Which of P, Q, G, T1 and T2 are needed: one C–N π bond and one C–N σ bond of cyanamide with its N1–C bond stretched to 1.55 Å

Cyanamide (CH₂N₂, SMILES NC#N, with its heavy atoms numbered from the left), with its N1–C bond stretched from 1.32 to 1.55 Å. Bond lengths in Å: C–N3 1.15. We keep 4 electrons in 4 atom-centred combinations of RHF/6-31G orbitals, and freeze the other 18. They are 1 = sp(N1→C), 2 = sp(C→N1), 3 = p(C), 4 = p(N3).

H = Σ h_pq E_pq + ½ Σ (pq|rs)(E_pq E_rs − δ_qr E_ps), where E_pq = a_p†a_q + b_p†b_q, and a and b annihilate up and down electrons. Our bounds are for this finite model, defined by these rounded integrals, with h_pq = h_qp, (pq|rs) = (qp|rs) = (rs|pq) and all others zero. All energies are in millihartree.
h11 = −1653, h22 = −1942, h33 = −1681, h44 = −1413, h12 = −400, h13 = −8, h14 = −4, h23 = 6, h24 = −6, h34 = −183
(11|11) = 891, (11|22) = 491, (11|33) = 370, (11|44) = 219, (22|22) = 799, (22|33) = 619, (22|44) = 323, (33|33) = 636, (33|44) = 372, (44|44) = 738
(12|12) = 12, (13|13) = 2, (14|14) = 2, (23|23) = 82, (24|24) = 2, (34|34) = 6
(11|12) = −16, (11|14) = 2, (11|23) = 4, (11|24) = −1, (11|34) = −18, (22|12) = 10, (22|14) = 1, (22|23) = 3, (22|24) = −1, (22|34) = −16, (33|12) = −2, (33|14) = 1, (33|23) = 3, (33|34) = −4, (44|12) = −3, (44|13) = −1, (44|23) = 2, (44|24) = −1, (44|34) = −9
(12|34) = 1, (13|14) = −1, (13|23) = 1, (14|23) = 2, (23|24) = −8

We want the energy E of the lowest singlet to within 0.4. In which order should the standard conditions be added, and which make others redundant? The variational 2-RDM (two-electron reduced density matrix) lower bound, or bootstrap, is a semidefinite program. Its unknowns are the one- and two-body moments (expectation values), and it minimizes ⟨H⟩ under conditions that the true state meets. The moments that it finds, the minimizer, need not be those of any state. They can be taken real, and averaged over spin rotations. They obey the sum rules ⟨N⟩ = 4, ⟨E_pq N⟩ = 4⟨E_pq⟩ and ⟨S²⟩ = 0, with ⟨b_p†a_q S₊⟩ = 0 since S₊ = Σ a_p†b_p annihilates a singlet. The usual conditions are ⟨O†O⟩ ≥ 0 for every O that removes two electrons (the P condition), adds two (Q) or moves one (G), and each splits into a singlet and a triplet block by the spin of O. We start with P alone. We leave aside doublet T2, which is by far the largest block. At each step we try several further conditions, and keep the cheapest that meets the target, or else the cheapest that gains at least nine tenths as much as the best.

For orbital 1, say, α1 = a1†a1, β1 = b1†b1, α1′ = 1 − α1, n1 = E11, q1 = n1 − 1, S1 is its spin, and s1 projects on single occupation. A configuration lists the number of electrons in each orbital. The upper bound comes from a trial state, here the lowest singlet eigenvector, at −5294.392. Its main configurations, with their weights rounded down, are 1111 39.9%, 1102 13.3%, 2011 13.2%, 0211 12.4%, 1120 7.2%, 0202 4.8%. Numbers are computed in floating point unless they are called proved. Proved bounds are rounded outwards. Unproved energies and gains can be off by 1 in their last digit, as we round them so that they add up. Working uses the printed numbers, an expectation value given without working uses the unrounded moments, and a 0 may be a small number rounded.

Step 1. P alone gives −5839.250, which leaves a gap of 544.858. We show a few of the moments, rounded, in units of 10⁻³. We mostly pick ones that differ a lot from the trial state's, or that a test below depends on.
moment | meaning | trial state | minimizer
s4 | p(N3) singly occupied | 658 | 1606
q3q4 | excess electrons in p(C) times excess electrons in p(N3) | −341 | −1000
S1·S4 | spin correlation of sp(N1→C) and p(N3) | 21 | −647
S2·S4 | spin correlation of sp(C→N1) and p(N3) | −23 | −557
E21 | an electron from sp(N1→C) to sp(C→N1) | 975 | 984
E21² | a pair from sp(N1→C) to sp(C→N1) | 392 | 0
E21q4 | an electron from sp(N1→C) to sp(C→N1), times excess electrons in p(N3) | 100 | 1419
Against the trial state, the minimizer changes the terms of H that move no electrons by −576.26. Among the others, it saves most on moving an electron from sp(N1→C) to sp(C→N1) (−7.21), then a pair from sp(N1→C) to sp(C→N1) (−4.70).

To find the numbered tests, we scan thousands of simple inequalities at the minimizer, and pick a few that it breaks, favouring short ones with a large estimated gain.

(1) X = q3 + 2 q4 takes integer values, so X² ≥ X.
⟨X⟩ = ⟨q3 + 2 q4⟩ = −606 + 2(606) = 606
⟨X²⟩ = ⟨5 − s3 − 4 s4 + 4 q3q4⟩ = 5000 − 394 − 4(1606) + 4(−1000) = −5818
⟨½X(X − 1)⟩ = ½(−5818) − ½(606) = −3212, which is impossible. The trial state gives 121.

(2) This tests the amplitude for moving an electron from sp(N1→C) to sp(C→N1) with the G operators u = b1†a4, v = b2†a4 and w = b2†a3.
⟨u†u⟩ = ⟨β1′α4⟩ = ⟨α4 − β1α4⟩ = 803 − 863 = −60, which is already impossible
⟨v†v⟩ = ⟨β2′α4⟩ = ⟨α4 − β2α4⟩ = 803 − 743 = 60
⟨w†w⟩ = ⟨β2′α3⟩ = ⟨α3 − β2α3⟩ = 197 − 124 = 73
⟨u†v⟩ = ⟨−b2†b1α4⟩ = −801
⟨u†w⟩ = ⟨−a4†b2†b1a3⟩ = −447
⟨v†w⟩ = ⟨a4†a3 − a4†a3β2⟩ = 393 − 304 = 89
For O = 4u + 3v + 2w, ⟨O†O⟩ = 16(−60) + 9(60) + 4(73) + 24(−801) + 16(−447) + 12(89) = −25436, which is impossible. The trial state gives 438.

Erdahl's T1 condition is ⟨O†O + OO†⟩ ≥ 0 for any sum O of products of three annihilators. The three-body terms cancel. T2 is like T1, but for products of a creator followed by two annihilators. Doublet or quartet limits O to that spin.
A condition's cost is its number of Lagrange multipliers: one for an equation or inequality, and r(r + 1)/2 for each spin block with r rows, which makes 424 for P, Q and G. Its least eigenvalue is that of its matrix at the current minimizer, in the moments' units, with a row for each distinct product of operators. Its gain is the rise in the bound when we add it and solve again.
condition | cost | least eigenvalue | gain
singlet Q | 55 | −993 | 515.878
triplet Q | 21 | 0 | 0.000
singlet G | 136 | −1993 | 536.007
triplet G | 136 | −996 | 518.671
doublet T1 | 210 | −996 | 539.889
quartet T1 | 10 | 0 | 0.000
quartet T2 | 300 | −996 | 539.889
We keep singlet Q, and the gap falls to 28.980.

Step 2.
moment | meaning | trial state | minimizer
q1q4 | excess electrons in sp(N1→C) times excess electrons in p(N3) | −18 | −299
q2q3 | excess electrons in sp(C→N1) times excess electrons in p(C) | −18 | −299
S1·S2 | spin correlation of sp(N1→C) and sp(C→N1) | −453 | −519
E43 | an electron from p(C) to p(N3) | 935 | 941
E42E13 | electrons from sp(C→N1) to p(N3) and from p(C) to sp(N1→C) | −465 | −314

(3) This tests the amplitude for moving two electrons from sp(C→N1) and p(C) to sp(N1→C) and p(N3) with the T1 operators u = a1a4b4 and v = a2b3a4, writing (u,v) for ⟨u†v + vu†⟩.
(u,u) = ⟨α1α4β4 + α1′α4′β4′⟩ = ⟨1 − α1 − α4 − β4 + α1α4 + α1β4 + α4β4⟩ = 1000 − 505 − 551 − 551 + 198 + 209 + 217 = 17
(v,v) = ⟨α2β3α4 + α2′β3′α4′⟩ = ⟨1 − α2 − β3 − α4 + α2β3 + α2α4 + β3α4⟩ = 1000 − 495 − 449 − 551 + 152 + 353 + 342 = 352
(u,v) = ⟨−a1†b4†b3a2⟩ = −178
For O = 2u + v, (O,O) = 4(17) + 352 + 4(−178) = −292, which is impossible. The trial state gives 96.

(4) This tests the amplitude for moving a pair from sp(N1→C) to sp(C→N1) with the G operators u = b1†a2 and v = b2†a1.
⟨u†u⟩ = ⟨β1′α2⟩ = ⟨α2 − β1α2⟩ = 495 − 346 = 149
⟨v†v⟩ = ⟨α1β2′⟩ = ⟨α1 − α1β2⟩ = 505 − 346 = 159
⟨u†v⟩ = ⟨−a2†b2†b1a1⟩ = −162
For O = u + v, ⟨O†O⟩ = 149 + 159 + 2(−162) = −16, which is impossible. The trial state gives 2.6.

condition | cost | least eigenvalue | gain
triplet Q | 21 | 0 | 0.000
singlet G | 136 | −172 | 22.526
triplet G | 136 | −19 | 2.846
doublet T1 | 210 | −71 | 27.051
quartet T1 | 10 | 0 | 0.000
quartet T2 | 300 | −71 | 27.051
The last addition has cut the gain of triplet G from 518.671 to 2.846. We keep doublet T1, and the gap falls to 1.929.

Step 3. The unit is now 10⁻⁴.
moment | meaning | trial state | minimizer
q1q3 | excess electrons in sp(N1→C) times excess electrons in p(C) | 171 | 421
q2q3 | excess electrons in sp(C→N1) times excess electrons in p(C) | −178 | −427
q2q4 | excess electrons in sp(C→N1) times excess electrons in p(N3) | 172 | 419
E43 | an electron from p(C) to p(N3) | 9352 | 9374
E21² | a pair from sp(N1→C) to sp(C→N1) | 3921 | 3867

condition | cost | least eigenvalue | gain
triplet Q | 21 | 5.5 | 0.000
singlet G | 136 | −75 | 1.538
triplet G | 136 | −44 | 1.065
quartet T1 | 10 | 0 | 0.000
quartet T2 | 300 | 0 | 0.000
We keep singlet G, and the gap falls to 0.391.

That meets the target. Have later blocks made earlier ones redundant? We try without each, as long as one of P, Q and G stays whole to keep the moments bounded.
without | cost saved | gap
singlet Q | 55 | 0.471
doublet T1 | 210 | 6.454
singlet G | 136 | 1.929
The target needs each of these.

T2′ extends T2 by letting each of its two squares add its own single annihilators, on any of the same orbitals, to O.
We are left with singlet P, triplet P, singlet Q, doublet T1 and singlet G, which cost 477 and leave 0.391. For comparison, P, Q and G leave 2.177, and all nine blocks leave 0.049. Adding all of T2′ to those, at a cost of 2928, would leave 0.004.

For the conditions that we kept, the Lagrange multipliers write H as a constant plus terms with nonnegative expectation values (a sum-of-squares certificate, too long to print). Rounding them and the trial state, checking in exact arithmetic and rounding the result outwards proves −5294.784 ≤ E ≤ −5294.391.
Evaluating the certificate in the trial state shows where the remaining gap is, rounded so as to add up: 0.064 in singlet P, 0.024 in singlet Q, 0.281 in doublet T1 and 0.022 in singlet G. The other condition has under 0.001.